Extinction rate of a population with threshold infection

Each site of an infinite chain is empty (0) or holds a particle (1). Strings of adjacent sites change as follows:
1 → 0 at rate 1
100 → 110, 001 → 011 and 101 → 111 at rate 0.5 each
Bound the gap α above the empty state: the supremum of the rates at which the mean particle number decays exponentially from every finite start.

Bounds are rounded outwards (lower ones down, upper ones up). The percentage width comes from the printed bounds.

Let [w] count the occurrences of a pattern w, with * for any site, and let a prime denote the expected rate of change. Empty sites can be eliminated, as in [10] = [1] − [11]. Then
[1]′ = −[11] − 0.5[1*1] + 0.5[111]
[11]′ = [1] − 3[11]
[1*1]′ = [11] − 2[1*1] − [111] + [1**1] − [1*11] − [11*1] + [1111]
[111]′ = [11] + 0.5[1*1] − 4.5[111]

Lower bounds. These equations need not close. It is enough to find a combination F, at least a multiple of the particle number, with F′ ≤ −γF in every finite configuration; then α ≥ γ.
- F = [1] has F′ = −[11] − 0.5[1*1] + 0.5[111]. On the configurations 1, 11, 101, 111, 1001, 1011, 1101, 1111, −F′/F is 0, 0.50, 0.25, 0.67, 0, 0.50, 0.50, 0.75. In general −F′ = [11] + 0.5[101] ≥ 0, which does not show decay.
- F = 50[1] − 19[11] = 31[1] + 19[01] has F′ = −19[1] + 7[11] − 25[1*1] + 25[111]. On the configurations 1, 11, 101, 111, 1001, 1011, 1101, 1111, −F′/F is 0.38, 0.38, 0.63, 0.38, 0.38, 0.57, 0.57, 0.38. In general −F′ − 0.38F = 0.22[11] + 25[101] ≥ 0, so α ≥ 0.38.
- F = 20[1] − 8[11] − 5[1*1] + 4[111] = 11[1] + 4[01] + 5[001] + [011] has F′ = −8[1] + 3[11] + 2[1*1] − 3[111] − 5[1**1] + 5[1*11] + 5[11*1] − 5[1111]. On the configurations 1, 11, 101, 111, 1001, 1011, 1101, 1111, −F′/F is 0.40, 0.41, 0.40, 0.44, 0.53, 0.40, 0.40, 0.46. In general −F′ − 0.4F = 0.2[11] + 1.4[111] + 5[1001] ≥ 0, so α ≥ 0.4.

Upper bounds. Ending the process once its particles span more than 3 sites only speeds the decay. The shapes 1, 11, 101, 111 then have the generator G = [[−2,1,0,0], [2,−3,0,1], [2,0,−3.5,0.5], [0,2,1,−4]]. The vector f = (38, 50, 34, 40) has −Gf = (26, 34, 23, 26) ≤ 0.685f, so α ≤ 0.685. Widths 2, 4, 6, 9, 12 with f optimized give 1.00, 0.548, 0.456, 0.4261, 0.42147 (the last in 4 s).

An F with F′ ≥ −γF likewise gives α ≤ γ. Linear programs over the patterns up to each length, verified in integers, give:
length | α ≥ | α ≤ | seconds
1 | none | 1.00 | 0.1
2 | 0.381 | 0.720 | 0.2
3 | 0.4144 | 0.532 | 0.2
4 | 0.4191 | 0.473 | 0.2
5 | 0.4202 | 0.447 | 0.3
6 | 0.42051 | 0.434 | 0.6
8 | 0.42060 | 0.4243 | 8

So 0.42060 ≤ α ≤ 0.42147, a width of 0.21% of the upper bound. Of the lengths tried, 2 is the first to prove exponential extinction.